17 + 2 unequal charges on the sphere S² with the Gaussian core exp(−3r²)

19 classical particles lie on the unit sphere in ℝ³: 17 of kind A with charge q = 1 and 2 of kind B with charge q = 4. A pair at chord distance r has the energy qq′ times exp(−3r²). Enclose the lowest total energy E₀.

Bounds are rounded outwards (lower ones down, upper ones up). Unless stated otherwise, gaps come from the printed bounds, and shares of the gap are rounded so that they add up.

With t = x·y = 1 − r²/2, two unit charges have f(t) = exp(6t − 6). The zonal polynomials of S² are P₁ = t, P₂ = (3t² − 1)/2, P₃ = (5t³ − 3t)/2, P₄ = (35t⁴ − 30t² + 3)/8, … By the addition theorem, Σ_ij z_i z_j P_k(t_ij) ≥ 0 for any weights z.

First take z = q. Then any h = Σ c_k P_k ≤ f with c₁, c₂, … ≥ 0 gives E₀ ≥ [625c₀ − 49h(1)]/2, as Σq = 25 and Σq² = 49. That is the Delsarte–Yudin problem for M = 625/49 ≈ 12.755 equal particles. If their low multipoles vanished, a particle's partners would have Σ t^j = M⟨t^j⟩ − 1, with the uniform average ⟨t^j⟩, that is −1, 3.2517, −1, 1.551, −1, 0.8222, … The best h of degree m touches f at the nodes t of their Gauss or Radau rule, with weights w, and proves 24.5 Σ w f. The table uses the unrounded t and w.
m | t (w) | f(t) | lower bound
1 | −0.085 (11.76) | 0.001488 | 0.42
2 | −1 (2.86), 0.209 (8.89) | 6.144×10⁻⁶, 0.008705 | 1.89
3 | −0.634 (5.55), 0.406 (6.21) | 5.521×10⁻⁵, 0.02826 | 4.30
4 | −1 (1.12), −0.425 (5.45), 0.470 (5.19) | 6.144×10⁻⁶, 0.0001931, 0.04162 | 5.31
5 | −0.915 (1.71), −0.364 (5.04), 0.480 (5) | 1.026×10⁻⁵, 0.0002788, 0.04410 | 5.44

A single h touches f at the same t for all pairs, whatever their charges. Instead give pairs of the kinds a and b their own h_ab = c_ab + Σ G_k[a, b] P_k ≤ f. If the matrices G_k are positive semidefinite, each multipole term T_k = ½ Σ_ij q_i q_j G_k[a_i, a_j] P_k(t_ij) is nonnegative, and E is a constant plus Σ_pairs qq′(f − h_ab) + Σ T_k. A certificate of degree 4, checked in interval arithmetic, is
h_AA = 0.05682 + 0.154 P₁ + 0.1663 P₂ + 0.1218 P₃ + 0.0526 P₄
h_AB = 0.03954 + 0.094 P₁ + 0.0927 P₂ + 0.0545 P₃ + 0.0162 P₄
h_BB = 0.0251 + 0.0574 P₁ + 0.0517 P₂ + 0.0244 P₃ + 0.005 P₄
The G_k pass an exact positivity test, with determinants 3.6×10⁻⁶, 4.4×10⁻⁶, 1.7×10⁻⁶, 5.6×10⁻⁷. The constant is qq′c_ab for each pair, less ½q² Σ_k G_k[a, a] for each particle:
E₀ ≥ 136 × 0.05682 + 136 × 0.03954 + 16 × 0.0251 − 8.5 × 0.4947 − 16 × 0.1385 = 7.08561.

Semidefinite programs give the best certificates. The middle columns are the dual optimum's nearest shell with at least 0.05 partners, as t (partners), and are uncertified.
degree | A around A | A around B | B around B | lower bound | seconds
1 | −0.028 (16) | −0.113 (17) | −0.198 (1) | 0.46 | 0.07
2 | 0.29 (12.18) | 0.169 (12.39) | 0.049 (1) | 2.18 | 0.1
4 | 0.615 (6.47) | 0.383 (7.51) | 0.226 (0.85) | 7.09 | 0.2
5 | 0.672 (5.17) | 0.399 (7.3) | 0.238 (0.86) | 7.952 | 0.2
7 | 0.695 (4.52) | 0.451 (5.65) | 0.31 (1) | 8.3390 | 0.3
12 | 0.697 (4.44) | 0.451 (5.65) | 0.308 (1) | 8.3465 | 0.6
20 | 0.698 (4.43) | 0.452 (5.65) | 0.308 (1) | 8.3475 | 1.2

The best of 800 numerical descents (point group Cs) has its nearest pairs in these ranges (up to four in a row).
pairs | t (partners) | energy of all such pairs
A around A | 0.77 to 0.6 (4.59), 0.26 to −0.06 (4.82), −0.17 to −0.19 (0.71), −0.26 to −0.31 (0.35) | 6.41735
A around B | 0.5 to 0.43 (5.5), −0.09 (1), −0.18 to −0.27 (3.5), −0.36 to −0.38 (2) | 1.78052
B around B | 0.29 (1) | 0.21991
So 8.3475 ≤ E₀ ≤ 8.4178. Relative to the upper bound, the gap is 35% with a single h of degree 5, and with matrices 95% at degree 1, 74% at 2, 16% at 4, 5.5% at 5, 0.94% at 7, 0.85% at 12 and 0.84% at 20.

From unrounded values, the last gap comes from f − h on AA pairs (19%), T₄ (18%), f − h on AB pairs (17%), T₆ (15%) and other terms, each no larger (31% in all). In the degree-20 certificate, the top eigenvectors of G₁, G₂, …, times the charges, weight a B 2.33, 2.05, 1.59, 0.88, −0.08, −1.23, −2.3 times as much as an A, against the charge ratio 4.